Saturation field of competing exchange on an eight-coordinated hexagonal net, J = (0.4, −1)

Spins 1/2 sit on an infinite eight-coordinated hexagonal net. Its 3D cell has six sites (A1 to A6), and A4(−1,0,0) is A4 shifted by (−1,0,0) cells. Each cell's 24 bonds form two symmetry classes:
class 1, J₁ = 0.4: A1–A4, A1–A4(−1,0,0), A1–A6, A1–A6(−1,−1,0), A2–A3, A2–A3(0,1,0), A2–A5, A2–A5(1,1,0), A3–A5, A3–A5(1,0,0), A4–A6, A4–A6(0,−1,0) (making sheets)
class 2, J₂ = −1: A1–A2, A1–A2(−1,−1,−1), A1–A3, A1–A3(−1,0,−1), A2–A4, A2–A4(0,1,1), A3–A6, A3–A6(0,−1,1), A4–A5, A4–A5(1,0,−1), A5–A6, A5–A6(−1,−1,1) (making a connected net)
H = Σ J Sᵢ·Sⱼ − h Σ Sᶻᵢ counts each bond once, with ħ = 1. Bound h*, the least h at which the fully polarized state is a ground state.

Bounds are rounded outwards (lower ones down, upper ones up), and a tiny safety margin can shift even round values. Gaps and percentages come from the printed bounds.

Let p₁, p₂ average the singlet projector Π = 1/4 − S·S by class, and n average ν = 1/2 − Sᶻ. A cell's energy exceeds the polarized state's by −4.8 p₁ + 12p₂ + 6hn. Since 0 ≤ Πᵢⱼ ≤ νᵢ + νⱼ, and the antiferromagnetic couplings sum to 1.6 at A1, h* ≤ 1.6.

Give a magnon, or one flipped spin, the amplitudes u = −1, −1, 0, 0, 1, 1 on A1, A2, A3, A4, A5, A6 in every cell. A bond's Π is then (Δu)²/2, and by class Σ(Δu)² is 8 × 1² + 4 × 2² = 24 and 8 × 1² = 8. So h* ≥ (0.4 × 24 − 8)/(2 × 4) = 1/5 = 0.2.

Each of these optimized states lies below the polarized one for h under its entry, by interval arithmetic.
state | h* ≥
six unentangled spins, repeated by (1,0,0) (0,1,0) (0,0,1), with n = 0.07 | 0.186
one 12-site cluster, repeated by (1,2,0) (1,0,0) (0,0,1), with n = 0.17 | 0.192
one 12-site cluster joined by three 4-site gates, repeated by (1,1,−1) (1,0,0) (0,1,1), with n = 0.24 | 0.202
A search for compact bound states of two, three or four magnons found none that beats one magnon.

Spread the coefficients of −4.8 p₁ + 12p₂ + 6hn over a cluster to make an operator W, perhaps with added terms whose weights cancel over equivalent places. If W ≥ 0, then summing its symmetry copies shows that no state lies below the polarized one, so h* ≤ h. Here are six of 50 clusters tried with tuned weights, each the best trade-off of bound and simplicity in its size range, except V, picked as a weaker contrast:
I, a triangle with two of its 15 neighbours: A1, A2, A3, A4, A6
II, a class-1 triangle with three of its 15 neighbours: A1, A4, A6, A2, A3, A5
III, a triangle with five of its 15 neighbours: A1, A2, A3, A5, A4, A6, A3(−1,0,−1), A2(−1,−1,−1)
IV, A1 with its eight neighbours and two further sites: A1, A4, A6, A4(−1,0,0), A6(−1,−1,0), A5, A5(0,0,−1), A2, A3, A3(−1,0,−1), A2(−1,−1,−1)
V, a square with four of its 18 neighbours and four further sites: A1, A2, A5, A6, A3(−1,0,0), A3(0,1,0), A4(−1,0,0), A4(0,1,0), A1(0,1,0), A2(−1,0,0), A5(0,1,0), A6(−1,0,0)
VI, a triangle with nine of its 15 neighbours and one further site: A1, A2, A3, A5, A4, A6, A4(−1,0,0), A6(−1,−1,0), A5(0,0,−1), A3(−1,0,−1), A2(−1,−1,−1), A2(0,−1,0), A3(0,1,0)
The table has the best h at which a search by Newton's method certified each, to 0.001, with the number of free weights in brackets.
cluster | sites | equal weights | tuned weights | added pair terms | added three-site terms | gap relative to 0.202 | seconds
I | 5 | 0.901 | 0.366 (5) | 0.354 (11) | 0.335 (24) | 66% | 0.6
II | 6 | 0.335 | none free | none free | none free | 66% | 0.3
III | 8 | 0.434 | 0.327 (11) | 0.326 (27) | 0.322 (71) | 59% | 4
IV | 11 | 0.326 | 0.302 (8) | 0.297 (20) | 0.293 (55) | 45% | 51
V | 12 | 1.601 | 1.601 (1) | 1.601 (3) | not run | 693% | 5
VI | 13 | 0.609 | 0.302 (20) | 0.295 (70) | not run | 46% | 66

At h = 0.31, number the sites of IV from 1 to 11 and share out these weights evenly:
Π, class 1, total −4.8: −1.94 over 1–2, 1–3, 1–4, 1–5; −0.67 over 2–3, 4–5; −1.18 over 6–8, 6–9, 7–10, 7–11; −1.01 over 8–9, 10–11
Π, class 2, total 12: 5.23 over 1–8, 1–9, 1–10, 1–11; 2.95 over 2–6, 3–6, 4–7, 5–7; 3.82 over 2–8, 3–9, 4–11, 5–10
ν, total 1.86: 0.37 over 1; 0.83 over 2, 3, 4, 5; 0.16 over 6, 7; 0.5 over 8, 9, 10, 11
With 1 to 6 flipped spins, W's lowest levels are 0.052, 0.011, 0.011, 0.043, 0.092, 0.17, and no other sector of flipped spins goes below the least of them. Interval Cholesky factorization proves W ≥ 0.010 outside the polarized state, where it vanishes, so h* ≤ 0.31. The table's 0.302 comes from a separate certificate at that h, with the weights tuned to seven decimals.

The best upper bound is the table's entry for IV with added three-site terms, whose certificate isn't printed. So 0.202 ≤ h* ≤ 0.293. Cluster IV closes 93% of the distance from 1.6 to 0.202.